Li₃He¹⁰⁺ as a rhombus: a lower bound from the local energy, built term by term

An electron moves around these fixed nuclei, with positions (x, y, z) in bohr:
  1: charge 2 at (0.528, 0, 0)
  2: charge 3 at (−0.342, 0, 0)
  3: charge 3 at (0.093, 0.25, 0)
  4: charge 3 at (0.093, −0.25, 0)
E is the ground-state energy. In atomic units, without the constant repulsion between the nuclei, H = −∇²/2 + V, where V is the sum over the nuclei of −(charge)/(distance from the nucleus). Write Δ for ∇².
A variational calculation with many Gaussians gives E ≈ −22.02 (computed). The task is to prove a lower bound without a basis set.

Terms that are alike share a coefficient, and are written as sums:
  Σ is over all the nuclei
  Σ_A is over nucleus 1
  Σ_B is over nucleus 2
  Σ_C is over nuclei 3 and 4
  Σ_K is over the pairs (1, 3) and (1, 4), 0.50 apart
  Σ_L is over the pairs (2, 3) and (2, 4), 0.50 apart
  Σ_M is over the pair (3, 4), 0.50 apart
  Σ_T is over the triple (1, 3, 4)
  Σ_U is over the triple (2, 3, 4)
Inside a sum, a, b and d are the electron's distances from the first, second and third nucleus. So |∇a| = 1 and Δa = 2/a, and c = ∇a·∇b is the cosine of the angle between the directions to the two nuclei. Also r² = x² + y² + z².

The local energy of φ = exp(−S) is
  W = Hφ/φ = V + ΔS/2 − |∇S|²/2.
For any state ψ, integration by parts gives ⟨ψ|H − W|ψ⟩ = ∫|∇ψ − ψ∇φ/φ|²/2 ≥ 0, so E ≥ inf W (Barta's inequality). Here S must be finite inside the region. It may have cusps, but no kink across a surface, which would add a delta function to W. W is concave in the coefficients of S, so optimizing them is a convex problem with one constraint for each configuration, and only a few constraints are active. Adding a multiple of f to S changes W at the rate Δf/2 − ∇S·∇f. It can raise the best bound by at most its coefficient times the sum of these rates, weighted by the active constraints' Lagrange multipliers. Limits are for ε → 0⁺. Where W diverges, the constraint is that its leading coefficient is not negative, and the rates are those of that coefficient. The rates use the printed coefficients. Multipliers and optimized values are only computed. The multipliers add up to 1, apart from those where W diverges, and negligible ones are left out. “Proved” means that W ≥ the bound was verified for all configurations by interval arithmetic on boxes, with 1/r as a coordinate far away, and with each pole bounded through its coefficient. Proved bounds are rounded down, and the gaps and their percentages come from the bounds and E as printed.

Start with S = α Σ_A(a) + β Σ_B(a) + γ Σ_C(a), a product of orbitals on all the nuclei. W's poles at the nuclei must not be negative, so α ≥ 2, β ≥ 3 and γ ≥ 3. But far away all the ∇a are parallel, so |∇S|² tends to at least 121, and the best bound is only −121/2. S needs each cusp only near its own nucleus.

Each new term comes from a scan of simple ones, with additive constants sized from the variational calculation. Every candidate in turn is added, with all the coefficients roughly optimized, and one is picked by how close its bound comes to the computed E, with a penalty for a long formula. The other candidates shown are sampled afterwards, favouring those that gain, but leaving out any that beat it or nearly tie. Pairs of the candidates shown are tried too, though some may be skipped. A pair is kept only if it looks clearly better than those tried that include the term picked and have no tiny coefficient. The search also tries dropping a term that it added earlier, or changing any additive constant in it. These tries are reported only when they are adopted.

Round 1. About 280 candidates are tried for a term δf, including these:
  f = Σ_M((a − b)²/(a + b)²), Δf = Σ_M(4(a − b)/(a(a + b)²) − 4(a − b)/(b(a + b)²) + 4(1 − c)/(a + b)² − 4(a − b)²/(a(a + b)³) − 4(a − b)²/(b(a + b)³) + 12(1 + c)(a − b)²/(a + b)⁴).
  f = Σ_K((a − b)⁴), Δf = Σ_K(8(a − b)³/a − 8(a − b)³/b + 24(1 − c)(a − b)²).
  f = ln(Σ(exp(−6a))), for which, with m for the sum, ∇m = Σ((−6 exp(−6a))∇a), Δm = Σ((36 − 12/a) exp(−6a)) and Δf = Δm/m − |∇m|²/m².
  f = ln(30 Σ_A(exp(−3a)) + Σ_B(exp(−3a)) + Σ_C(exp(−3a))).
  f = ln(0.5 Σ_A(exp(−3a)) + Σ_B(exp(−3a)) + Σ_C(exp(−3a))).
With all the coefficients optimized again:
  f | best δ | bound
  Σ_M((a − b)²/(a + b)²) | −0.78 | −33.4
  Σ_K((a − b)⁴) | −1.4 | −39.5
  ln(Σ(exp(−6a))) | −0.39 | −23.5
  ln(30 Σ_A(exp(−3a)) + Σ_B(exp(−3a)) + Σ_C(exp(−3a))) | −5.3 | −26.5
  ln(0.5 Σ_A(exp(−3a)) + Σ_B(exp(−3a)) + Σ_C(exp(−3a))) | −1.4 | −22.7
Keep ln(0.5 Σ_A(exp(−3a)) + Σ_B(exp(−3a)) + Σ_C(exp(−3a))), so that S = α Σ_A(a) + β Σ_B(a) + γ Σ_C(a) + δ ln(0.5 Σ_A(exp(−3a)) + Σ_B(exp(−3a)) + Σ_C(exp(−3a))).
With δ = −1.37, γ = 0.54, β = 0.28 and α = 0.15, E ≥ −22.74 is proved, which leaves a gap of 0.72 to the computed E.
At the optimum, the active constraints are:
  (1) (0.093, 0, 0.236), 0.34 from nuclei 3 and 4: multiplier 0.7
  (2) (0.108, 0.384, 0), 0.13 from nucleus 3: multiplier 0.23
  (3) (−0.41, 0, 0), 0.068 from nucleus 2: multiplier 0.07

Round 2. About 240 candidates are tried for a term ηf, including these:
  f = Σ_L(a/(a + b)), Δf = Σ_L(2/(a(a + b)) − 2(2 + c)/(a + b)² − 2a/(b(a + b)²) + 4a(1 + c)/(a + b)³).
  f = ln(Σ_A(exp(−2.5a)) + Σ_B(exp(−2.5a)) + 0.03 Σ_C(exp(−2.5a))).
  f = Σ_M(1/(0.3 + ab)), Δf = Σ_M(−2a/(b(0.3 + ab)²) − 2b/(a(0.3 + ab)²) − 2c/(0.3 + ab)² + 2a²/(0.3 + ab)³ + 2b²/(0.3 + ab)³ + 4abc/(0.3 + ab)³).
  f = Σ_M(1/(0.1 + ab)), Δf = Σ_M(−2a/(b(0.1 + ab)²) − 2b/(a(0.1 + ab)²) − 2c/(0.1 + ab)² + 2a²/(0.1 + ab)³ + 2b²/(0.1 + ab)³ + 4abc/(0.1 + ab)³).
  f = √(0.3 + r²), Δf = 3/√(0.3 + r²) − r²/((0.3 + r²)√(0.3 + r²)).
One more from the sample is left out, because its weighted sum of rates is unreliable.
With all the coefficients optimized again:
  f | rates at (1), (2), (3) | weighted sum | best η | bound
  Σ_L(a/(a + b)) | −0.13, −0.58, 20 | 1.2 | 0.064 | −22.70
  ln(Σ_A(exp(−2.5a)) + Σ_B(exp(−2.5a)) + 0.03 Σ_C(exp(−2.5a))) | 1.5, 5.5, −19 | 0.99 | 0.36 | −22.48
  Σ_M(1/(0.3 + ab)) | 1.4, −2.8, 12 | 1.2 | 0.075 | −22.69
  Σ_M(1/(0.1 + ab)) | 15, 36, 30 | 21 | 0.0046 | −22.65
  √(0.3 + r²) | 0.90, −1.1, −1.3 | 0.29 | 1.9 | −22.32
Keep √(0.3 + r²), so that S = α Σ_A(a) + β Σ_B(a) + γ Σ_C(a) + δ ln(0.5 Σ_A(exp(−3a)) + Σ_B(exp(−3a)) + Σ_C(exp(−3a))) + η√(0.3 + r²).
With η = 1.9, δ = −1.62, γ = −0.1, β = −0.282 and α = 0, E ≥ −22.34 is proved, which leaves a gap of 0.32.
At the optimum, the active constraints are:
  (1) (0.21, 0.44, 0), 0.22 from nucleus 3: multiplier 0.6
  (2) (−0.02, 0, 0), 0.27 from nuclei 3 and 4: multiplier 0.39
  (3) (0.09, 0.37, 0), 0.12 from nucleus 3: multiplier 0.01
  (4) (ε − 0.342, 0, 0), on nucleus 2: εW → β − 2.03δ − 3 (to three digits), multiplier 0.51

Round 3. About 240 candidates are tried for a term ζf, including these:
  f = Σ_C(ln(0.3 + a)), Δf = Σ_C(2/(a(0.3 + a)) − 1/(0.3 + a)²).
  f = Σ_T(abd/(a + b + d)³).
  f = Σ_M((a − b)⁴), Δf = Σ_M(8(a − b)³/a − 8(a − b)³/b + 24(1 − c)(a − b)²).
  f = Σ_C(√(0.3 + a²)), Δf = Σ_C(3/√(0.3 + a²) − a²/((0.3 + a²)√(0.3 + a²))).
  f = Σ_K((a − b)⁴).
  f = ln(Σ_A(exp(−6a)) + 1.5 Σ_B(exp(−6a)) + Σ_C(exp(−6a))).
  f = ln(Σ_A(exp(−3a)) + 5 Σ_B(exp(−3a)) + Σ_C(exp(−3a))).
With all the coefficients optimized again:
  f | rates at (1), (2), (3), (4) | weighted sum | best ζ | bound
  Σ_C(ln(0.3 + a)) | −7.4, 8.9, 0.44, 0 | −0.96 | −0.083 | −22.26
  Σ_T(abd/(a + b + d)³) | −0.15, −0.18, 0.082, 0 | −0.16 | −0.47 | −22.27
  Σ_M((a − b)⁴) | −1.1, 0, −3.4, 0 | −0.69 | −0.090 | −22.28
  Σ_C(√(0.3 + a²)) | −2.25, 4.37, −0.821, 0 | 0.35 | 0.25 | −22.25
  Σ_K((a − b)⁴) | 0.79, 0.71, −0.87, 0 | 0.74 | 0.023 | −22.31
  ln(Σ_A(exp(−6a)) + 1.5 Σ_B(exp(−6a)) + Σ_C(exp(−6a))) | 8.8, −2.3, −12, −5.6 | 1.4 | 0.072 | −22.23
  ln(Σ_A(exp(−3a)) + 5 Σ_B(exp(−3a)) + Σ_C(exp(−3a))) | 7.15, −6.71, 1.49, −2.72 | 0.30 | 0.21 | −22.30
Keep ln(Σ_A(exp(−6a)) + 1.5 Σ_B(exp(−6a)) + Σ_C(exp(−6a))), so that S = α Σ_A(a) + β Σ_B(a) + γ Σ_C(a) + δ ln(0.5 Σ_A(exp(−3a)) + Σ_B(exp(−3a)) + Σ_C(exp(−3a))) + η√(0.3 + r²) + ζ ln(Σ_A(exp(−6a)) + 1.5 Σ_B(exp(−6a)) + Σ_C(exp(−6a))).
With ζ = 0.07, η = 2, δ = −1.88, γ = −0.24, β = −0.396 and α = −0.06, E ≥ −22.25 is proved, which leaves a gap of 0.23.
At the optimum, the active constraints are:
  (1) (0.17, 0.45, 0), 0.21 from nucleus 3: multiplier 0.57
  (2) (−0.14, 0, 0), 0.20 from nucleus 2: multiplier 0.28
  (3) (0.23, 0, 0), 0.29 from nuclei 3 and 4: multiplier 0.08
  (4) (0.04, 0.15, 0), 0.11 from nucleus 3: multiplier 0.07

Round 4. About 210 candidates are tried for a term κf, including these:
  f = Σ_L(a/(0.1 + b)), Δf = Σ_L(2/(a(0.1 + b)) − 2a/(b(0.1 + b)²) − 2c/(0.1 + b)² + 2a/(0.1 + b)³).
  f = x²/√(0.1 + r²), Δf = −7x²/((0.1 + r²)√(0.1 + r²)) + 3r²x²/((0.1 + r²)²√(0.1 + r²)) + 2/√(0.1 + r²).
  f = Σ_L(a/(0.3 + b)), Δf = Σ_L(2/(a(0.3 + b)) − 2a/(b(0.3 + b)²) − 2c/(0.3 + b)² + 2a/(0.3 + b)³).
  f = Σ_L(ln(a + b)), Δf = Σ_L(2/(a(a + b)) + 2/(b(a + b)) − 2(1 + c)/(a + b)²).
With all the coefficients optimized again:
  f | rates at (1), (2), (3), (4) | weighted sum | best κ | bound
  Σ_L(a/(0.1 + b)) | 8.0, 32, −7.3, 4.2 | 13 | 0.0010 | −22.222
  x²/√(0.1 + r²) | 0.83, 0.83, −1.9, 2.9 | 0.76 | 0.044 | −22.215
  Σ_L(a/(0.3 + b)) | −3.2, 20, −6.3, 1.4 | 3.4 | 0.026 | −22.184
  Σ_L(ln(a + b)) | −12, 28, 1.6, 26 | 2.9 | 0.039 | −22.196
Keep Σ_L(a/(0.3 + b)), so that S = α Σ_A(a) + β Σ_B(a) + γ Σ_C(a) + δ ln(0.5 Σ_A(exp(−3a)) + Σ_B(exp(−3a)) + Σ_C(exp(−3a))) + η√(0.3 + r²) + ζ ln(Σ_A(exp(−6a)) + 1.5 Σ_B(exp(−6a)) + Σ_C(exp(−6a))) + κ Σ_L(a/(0.3 + b)).
With κ = 0.026, ζ = 0.08, η = 1.8, δ = −1.94, γ = −0.185, β = −0.495 and α = −0.058, E ≥ −22.187 is proved, which leaves a gap of 0.17.
At the optimum, the active constraints are:
  (1) (0.04, 0.46, 0), 0.22 from nucleus 3: multiplier 0.33
  (2) (−0.15, 0, 0), 0.19 from nucleus 2: multiplier 0.22
  (3) (0.09, 0.38, 0.23), 0.26 from nucleus 3: multiplier 0.18
  (4) (0.23, 0, 0.03), 0.29 from nuclei 3 and 4: multiplier 0.16
  (5) (0.33, 0, 0.29), 0.35 from nucleus 1: multiplier 0.11
  (6) (0.093 + ε, 0.25, 0), on nucleus 3: εW → γ − 1.93δ − 5.12ζ − 5.57κ − 3 (to three digits), multiplier 0.58

Round 5. About 200 candidates are tried for a term νf, including these:
  f = Σ_L((a − b)²), Δf = Σ_L(12 − 4a/b − 4b/a − 4c).
  f = 1/Σ(1/(0.2 + a)), for which, with m for the sum, ∇m = Σ((−1/(0.2 + a)²)∇a), Δm = Σ(2/(0.2 + a)³ − 2/(a(0.2 + a)²)) and Δf = 2|∇m|²/m³ − Δm/m².
  f = Σ_U(1/(a + b + d)).
  f = Σ_M(ln(a² + b²)), Δf = Σ_M(12/(a² + b²) − 4a²/(a² + b²)² − 4b²/(a² + b²)² − 8abc/(a² + b²)²).
  f = x²y²/(0.1 + r²)³, Δf = 2x²/(0.1 + r²)³ + 2y²/(0.1 + r²)³ − 66x²y²/(0.1 + r²)⁴ + 48r²x²y²/(0.1 + r²)⁵.
With all the coefficients optimized again:
  f | rates at (1), (2), (3), (4), (5), (6) | weighted sum | best ν | bound
  Σ_L((a − b)²) | −0.14, 4.6, 0.50, −1.0, 0.13, −1.0 | 0.33 | 0.031 | −22.178
  1/Σ(1/(0.2 + a)) | −0.55, 0.47, −0.58, 0.27, −0.36, 0.29 | −0.011 | no gain (meaning under about 1% of what is left to gain)
  Σ_U(1/(a + b + d)) | 4.9, −13, 4.5, −1.1, 3.3, −1.0 | −0.83 | −0.019 | −22.175
  Σ_M(ln(a² + b²)) | −12.3, 13.8, −11.0, 24.0, −7.77, 0 | −0.018 | no gain
  x²y²/(0.1 + r²)³ | 6.9, 12, 3.8, 15, 4.3, 0 | 8.5 | 0.0054 | −22.154
Keep x²y²/(0.1 + r²)³, so that S = α Σ_A(a) + β Σ_B(a) + γ Σ_C(a) + δ ln(0.5 Σ_A(exp(−3a)) + Σ_B(exp(−3a)) + Σ_C(exp(−3a))) + η√(0.3 + r²) + ζ ln(Σ_A(exp(−6a)) + 1.5 Σ_B(exp(−6a)) + Σ_C(exp(−6a))) + κ Σ_L(a/(0.3 + b)) + νx²y²/(0.1 + r²)³.
With ν = 0.005, κ = 0.026, ζ = 0.07, η = 1.8, δ = −1.892, γ = −0.144, β = −0.497 and α = −0.07, E ≥ −22.159 is proved, which leaves a gap of 0.14.

In all, S = −0.07 Σ_A(a) − 0.497 Σ_B(a) − 0.144 Σ_C(a) − 1.892 ln(0.5 Σ_A(exp(−3a)) + Σ_B(exp(−3a)) + Σ_C(exp(−3a))) + 1.8√(0.3 + r²) + 0.07 ln(Σ_A(exp(−6a)) + 1.5 Σ_B(exp(−6a)) + Σ_C(exp(−6a))) + 0.026 Σ_L(a/(0.3 + b)) + 0.005x²y²/(0.1 + r²)³
gives E ≥ −22.159. The gap is 0.63% of the binding energy, −E.